A sum of squares for a Heisenberg magnet on an open chain of four sites

Site i has spin sᵢ and spin vector Sᵢ (ħ = 1). Enclose the lowest eigenvalue E₀ of
  (a) H = 2S₁·S₂ + S₂·S₃ + 2S₃·S₄, with all spins 1/2
  (b) H = S₁·S₂ + 3S₂·S₃ + S₃·S₄, with all spins 1/2

Bounds are rounded outwards (lower ones down, upper ones up). Percentages come from the rounded numbers as printed.

(a) The aim is to write the energy as a constant plus squares A†A, whose means cannot be negative. Write [i j] for 4Sᵢ·Sⱼ. For spins ½, [i j]² = 3 − 2[i j] and [i j][j k] + [j k][i j] = 2[i k]. H is unchanged by the site permutation (1 4)(2 3). Average the ground state over the group that this generates, and write ≃ between operators that then have equal means. Let K = 4H ≃ 4[1 2] + [2 3], and take
  A₁ = 8 + 3[1 2] + 10[1 3] + 8[2 3]
    A₁² = 583 + 190[1 2] + 8[1 3] + 60[2 3]
Let W = A₁², and compare it with the energy term by term:
operator | coefficient in W | in 60K
[1 2] | 190 | 240
[2 3] | 60 | 60
[1 3] | 8 | 0
1 | 583 | 0
So 60K ≃ W − 583 + 50[1 2] − 8[1 3]. As ⟨W⟩ ≥ 0 and each bracket is −3 or 1, 4E₀ ≥ (−583 − 150 − 8)/60 = −12.35.

For an upper bound, take 5a − b, where a = (1,2)(3,4), b = (1,4)(2,3) are products of singlets (↑↓ − ↓↑)/√2. Between two of them, Sᵢ·Sⱼ is −3/4 or 3/4 times the overlap if their bonds link i to j in an odd or even number of steps, and otherwise 0. So
  ⟨a|H|a⟩ = (3/4)(−2 − 2) = −3
  ⟨a|b⟩ = −1/2, ⟨a|H|b⟩ = (−3/8)(−2 − 1 − 2) = 15/8
  ⟨b|H|b⟩ = (3/4)(−1) = −3/4
and ⟨H⟩ = [25·(−3) − 10·(15/8) − 3/4]/[25 − 10·(−1/2) + 1] = −189/62 ≤ −3.0483.

Hence −3.0875 ≤ E₀ ≤ −3.0483, a gap of 1.3% of the trial energy's depth below the spectrum's mean (at 0). Numerically (uncertified) E₀ ≈ −3.0528, so the lower bound has 89% of the slack.

(b) Average as before. Let K = 4H ≃ 2[1 2] + 3[2 3], and take
  A₁ = 4 + 3[1 2] + 5[1 3] + 2[2 3]
    A₁² = 130 + 26[1 2] + 2[1 3] + 38[2 3]
Let W = 7A₁²:
operator | in W | in 90K
[1 2] | 7·26 = 182 | 180
[2 3] | 7·38 = 266 | 270
[1 3] | 7·2 = 14 | 0
1 | 7·130 = 910 | 0
So 90K ≃ W − 910 − 2[1 2] + 4[2 3] − 14[1 3]. Thus 4E₀ ≥ (−910 − 2 − 12 − 14)/90 = −469/45 ≥ −10.4223.

For an upper bound, take −a + 2b, where a = (1,2)(3,4), b = (1,4)(2,3). So
  ⟨a|H|a⟩ = (3/4)(−1 − 1) = −3/2
  ⟨a|b⟩ = −1/2, ⟨a|H|b⟩ = (−3/8)(−1 − 3 − 1) = 15/8
  ⟨b|H|b⟩ = (3/4)(−3) = −9/4
and ⟨H⟩ = [−3/2 − 4·(15/8) + 4·(−9/4)]/[1 − 4·(−1/2) + 4] = −18/7 ≤ −2.5714.

Hence −2.6056 ≤ E₀ ≤ −2.5714, a gap of 1.3% of the trial energy's depth below the spectrum's mean (at 0). Numerically E₀ ≈ −2.5729, so the lower bound has 96% of the slack.